A Landau-level droplet of eight spin-polarized fermions at L = 41 with Gaussian repulsion: bounds from smaller clusters

Eight spin-polarized fermions in the plane are restricted to one Landau level, with orbitals of angular momentum 0, 1, 2, … and total angular momentum L = 41, which leaves 89 states. A pair of relative angular momentum m (odd) has the energy V_m = (1/2)^m, as for a Gaussian potential in the lowest level. Bound the least interaction energy E.

Bounds are rounded outwards (lower ones down, upper ones up), the certificate's constant down, and the first term of each S(x) up. Gaps come from the printed numbers.

The energy is Σ V_m n_m, where n_m ≥ 0 is the mean number of pairs with that m, so conditions on the n_m bound it from below. The m of the 28 pairs sum to 8/2 times the part of L that isn't in the centre of mass, so Σ m n_m ≤ 8·41/2 = 164, a mean m ≤ 41/7. The optimum, on the convex hull of V_m, is n₅ = 16 and n₇ = 12, with V₅ = 1/32 and V₇ = 1/128, so E ≥ 16·(1/32) + 12·(1/128) → 0.59.

The guiding-centre structure factor at wave number √x is a mean square. Averaged over directions, that says S(x) = 4 exp(x/2) + Σ n_m L_m(x) ≥ 0, with Laguerre's L_m. With the first term rounded up, that optimum has S(0.6) ≈ 5.4 + 16·(−0.534) + 12·(−0.504) ≈ −9.2. Imposing it at 19 points up to x = 5 gives 2.91, at n₁ ≈ 2.07, n₃ ≈ 15.00, n₉ ≈ 4.53, n₁₁ ≈ 3.54 and n₁₃ ≈ 2.87 (rounded afterwards). The rounded certificate is V_m ≥ 0.4037 − 0.0317 m + 0.45 L_m(0.6) + 0.0639 L_m(1.5) + 0.0201 L_m(2) for m = 1, 3, …, 41, so E ≥ 28·0.4037 − 0.0317·164 − 0.45·5.4 − 0.0639·8.47 − 0.0201·10.88 ≥ 2.91.

Clusters give another bound. Let e_k(M) be the least energy of k particles with angular momentum M. Any k of the eight have the same energy per pair as the whole, and a mean internal M ≤ 41(k − 1)/7, so the lower convex hull of e_k over all M ≤ 41 bounds that energy. Only M near the mean are listed, but the hull also takes in the others, bounded by diagonalization or by the hull for k − 1.
k = 3, mean M ≤ 82/7: for M = 7 to 16, e₃ ≥ 0.5332, 0.531, 0.2111, 0.2111, 0.2111, 0.0885, 0.0885, 0.0885, 0.0354, 0.0354. The hull rests on M = 9 and 12, so E ≥ (28/3)·[(2/21)·0.2111 + (19/21)·0.0885] ≥ 0.93.
k = 4, mean M ≤ 123/7: for M = 13 to 22, e₄ ≥ 0.9373, 0.6183, 0.6183, 0.6068, 0.592, 0.3196, 0.3196, 0.3109, 0.2966, 0.1796. The hull rests on M = 14 and 18, so E ≥ (28/6)·[(3/28)·0.6183 + (25/28)·0.3196] ≥ 1.64.
k = 5, mean M ≤ 164/7: for M = 19 to 28, e₅ ≥ 1.4661, 1.2033, 1.2033, 1.0377, 1.0377, 1.0081, 0.7468, 0.7468, 0.719, 0.7013. The hull rests on M = 20 and 25, so E ≥ (28/10)·[(11/35)·1.2033 + (24/35)·0.7468] ≥ 2.49.
k = 6, mean M ≤ 205/7: for M = 25 to 34, e₆ ≥ 2.0822, 2.0822, 1.9094, 1.9094, 1.7652, 1.5104, 1.5104, 1.5104, 1.3296, 1.3296. The hull rests on M = 25 and 30, so E ≥ (28/15)·[(1/7)·2.0822 + (6/7)·1.5104] ≥ 2.97.
k = 7, mean M ≤ 246/7: for M = 31 to 40, e₇ ≥ 3.171, 3.0451, 2.8093, 2.8093, 2.6904, 2.5002, 2.5002, 2.3421, 2.1193, 2.1193. The hull rests on M = 33 and 39, so E ≥ (28/21)·[(9/14)·2.8093 + (5/14)·2.1193] ≥ 3.41.

From above, the best single configuration, in the orbitals 0, 2, 4, 5, 6, 7, 8, 9, has n₁, n₃, …, n₁₅ ≈ 6.59, 5.92, 4.27, 2.97, 2.93, 2.25, 1.75, 0.96 and, from all its unrounded n_m, E ≤ 4.20. Diagonalization gives 5.72, 6.12, 4.98, 3.41, 2.60, 2.03, 1.57, 0.97 and E ≤ 3.82.
bound | largest matrix | E ≥ | gap/3.82 | time
pairs | 1 | 0.59 | 85% | –
pairs and S(x) | 1 | 2.91 | 24% | 20 ms
k = 3 | 21 | 0.93 | 76% | 10 ms
k = 4 | 84 | 1.64 | 57% | 30 ms
k = 5 | 333 | 2.49 | 35% | 0.1 s
k = 6 | 709 | 2.97 | 22% | 0.4 s
k = 7 | 364 | 3.41 | 11% | 0.1 s

For L = 38 to 43, the best of these methods, rerun at each L, put E in [3.83, 4.31], [3.68, 4.16], [3.54, 3.92], [3.41, 3.82], [3.28, 3.63], [3.15, 3.63].